Delsarte–Yudin bounds for 200 particles on the sphere S⁸ with the long-range repulsion −r^(3/2)

N = 200 classical particles lie on the unit sphere in ℝ⁹, and r is the chord between two. The energy E sums −r^(3/2) over all 19900 pairs, and E₀ is its minimum.

Bounds are rounded outwards (lower ones down, upper ones up). Gaps come from the printed bounds, and shares of the gap are rounded so that they add up.

With t = x·y = 1 − r²/2, a pair has f(t) = −(2 − 2t)^(3/4). The zonal polynomials of S⁸ are P₁ = t, P₂ = (9t² − 1)/8, P₃ = (11t³ − 3t)/8, P₄ = (143t⁴ − 66t² + 3)/80, P₅ = (39t⁵ − 26t³ + 3t)/16, P₆ = (221t⁶ − 195t⁴ + 39t² − 1)/64, … By the addition theorem, each structure factor S_k = 1 + (1/100) Σ_pairs P_k(t) is a sum of squares. For h = Σ c_k P_k,
E = 20000 c₀ − 100 h(1) + Σ_pairs (f − h) + 100 Σ_(k≥1) c_k S_k,
so E₀ ≥ 20000 c₀ − 100 h(1) if h ≤ f and c₁, c₂, … ≥ 0.

Where should h touch f? The uniform moments are ⟨t^j⟩ = 0, 1/9, 0, 1/33, 0, 5/429, … If S₁ to S_m vanished, a particle's 199 partners would have Σ t^j = 200⟨t^j⟩ − 1 = −1, 191/9, −1, 167/33, −1, 571/429, … up to j = m. Rule m, the Gauss or Radau quadrature for these sums, puts w partners at each root t of a polynomial. As f's derivatives are nonnegative, its Hermite interpolant there is an h ≤ f. Each has c_k ≥ 0, and proves E₀ ≥ 100 Σ w f. The last column is the rule's own 1 + Σ w P_(m+1)(t), which no real configuration can make negative. All entries are calculated from the unrounded t and w.
m | polynomial | t (w) | f(t) | lower bound | S_(m+1)
1 | 199t + 1 | −0.005 (199) | −1.688 | −33594 | −24
2 | (t + 1)(891t − 91) | −1 (19.35), 0.102 (179.65) | −2.828, −1.551 | −33341.0 | −25
3 | 855t² + 36t − 91 | −0.348 (94.62), 0.306 (104.38) | −2.104, −1.279 | −33257.4 | −4.9
4 | (t + 1)(1001t² − 110t − 91) | −1 (3.18), −0.252 (111.9), 0.361 (83.91) | −2.828, −1.990, −1.201 | −33250.15 | −4.3
5 | 803t³ + 198t² − 183t − 18 | −0.575 (28.7), −0.093 (109.43), 0.421 (60.88) | −2.365, −1.797, −1.116 | −33247.386 | 0.16
At m = 6 the rule needs w = −0.16 at t = −1. Rule 5 has S₇ = 2.8, S₈ = 1.9, S₉ = −0.31, S₁₀ = 0.56, S₁₁ = 1.5.

For an explicit h of degree 5, round the nodes to −0.6, −0.6, −0.1, −0.1, 0.4, 0.4 (doubled where h is tangent). Calculated unrounded and shown to 7 decimals, f's divided differences are
order 0: −2.392558, −2.392558, −1.8064128, −1.8064128, −1.1465314, −1.1465314
order 1: 1.1215116, 1.1722904, 1.2316451, 1.319763, 1.4331642
order 2: 0.1015577, 0.1187094, 0.1762357, 0.2268024
order 3: 0.0343034, 0.0575263, 0.1011334
order 4: 0.023223, 0.0436071
order 5: 0.0203842
h = −2.392558 + 1.1215116(t + 0.6) + 0.1015577(t + 0.6)² + 0.0343034(t + 0.6)²(t + 0.1) + 0.023223(t + 0.6)²(t + 0.1)² + 0.0203842(t + 0.6)²(t + 0.1)²(t − 0.4)
= −1.6818012 + 1.2611856t + 0.1570566t² + 0.0678347t³ + 0.0436071t⁴ + 0.0203842t⁵
= −1.663029 + 1.2818242 P₁ + 0.157496 P₂ + 0.0592176 P₃ + 0.0243956 P₄ + 0.0083627 P₅.
Here f − h = (t + 0.6)²(t + 0.1)²(t − 0.4)² f⁽⁶⁾(ξ)/720 ≥ 0, h(1) = −0.1317329 and E₀ ≥ −33247.41.

Rule 5 violates S₉ ≥ 0. Linear programs go further, with h ≤ f proved in interval arithmetic.
degree | k > 5 held at S_k ≈ 0 | nearest shells t (w) with w ≥ 0.01, uncertified | lower bound | next S_k ≤ −0.002 (k ≤ 20) | seconds
9 | 9 | −0.457 (20.02), −0.077 (104.98), 0.424 (59.59) | −33247.336 | – | 0.05

The best of 22 numerical descents has, numerically, 200 inequivalent sites, with t from −0.848 to 0.591. Its verified energy gives −33247.336 ≤ E₀ ≤ −33246.871. Random positions average −33091.0, so the correlation energy (the amount that the upper bound saves) is 155.9. Relative to the correlation energy, the gap is 223% at degree 1, 60% at 2, 6.8% at 3, 2.1% at 4, 0.33% at 5 and 0.30% at 9.

Of the remaining gap of 0.465, Σ (f − h) supplies 62.6% (all shares are uncertified, and from unrounded values). Here the trial's pairs are assigned to the relaxed optimum's nearest shell in t:
r | partners, relaxed | partners, trial | share of gap
1.073 | 59.6 | 62.96 | 48.0%
1.467 | 105 | 95.16 | 10.6%
1.707 | 20.0 | 29.19 | 0.9%
1.805 | 14.4 | 11.69 | 3.1%
The S_k supply 37.4%. Forbidding P_k at degree 9 adds the last column to the relative gap. A 0 means zero within the solvers' tolerance.
k | c_k | relaxed S_k | trial S_k | share of gap | loss
1 | 1.28 | 0 | 0 | 0% | 7700%
2 | 0.158 | 0 | 2.8×10⁻⁶ | under 0.1% | 197%
3 | 0.0595 | 0 | 9.1×10⁻⁵ | 0.1% | 48%
4 | 0.0247 | 0 | 0.0025 | 1.3% | 5.7%
5 | 0.00841 | 0 | 0.043 | 7.9% | 1.5%
6 | 0 | 0.31 | 1.1 | 0% | 0
7 | 0 | 2.5 | 1.9 | 0% | 0
8 | 0 | 1.9 | 1.1 | 0% | 0
9 | 0.00172 | 0 | 0.76 | 28.1% | 0.032%

No slack term can exceed the gap, so a ground state has S₁ ≤ 0.465/(100c₁) ≤ 0.0037, or |Σx| ≤ 0.87.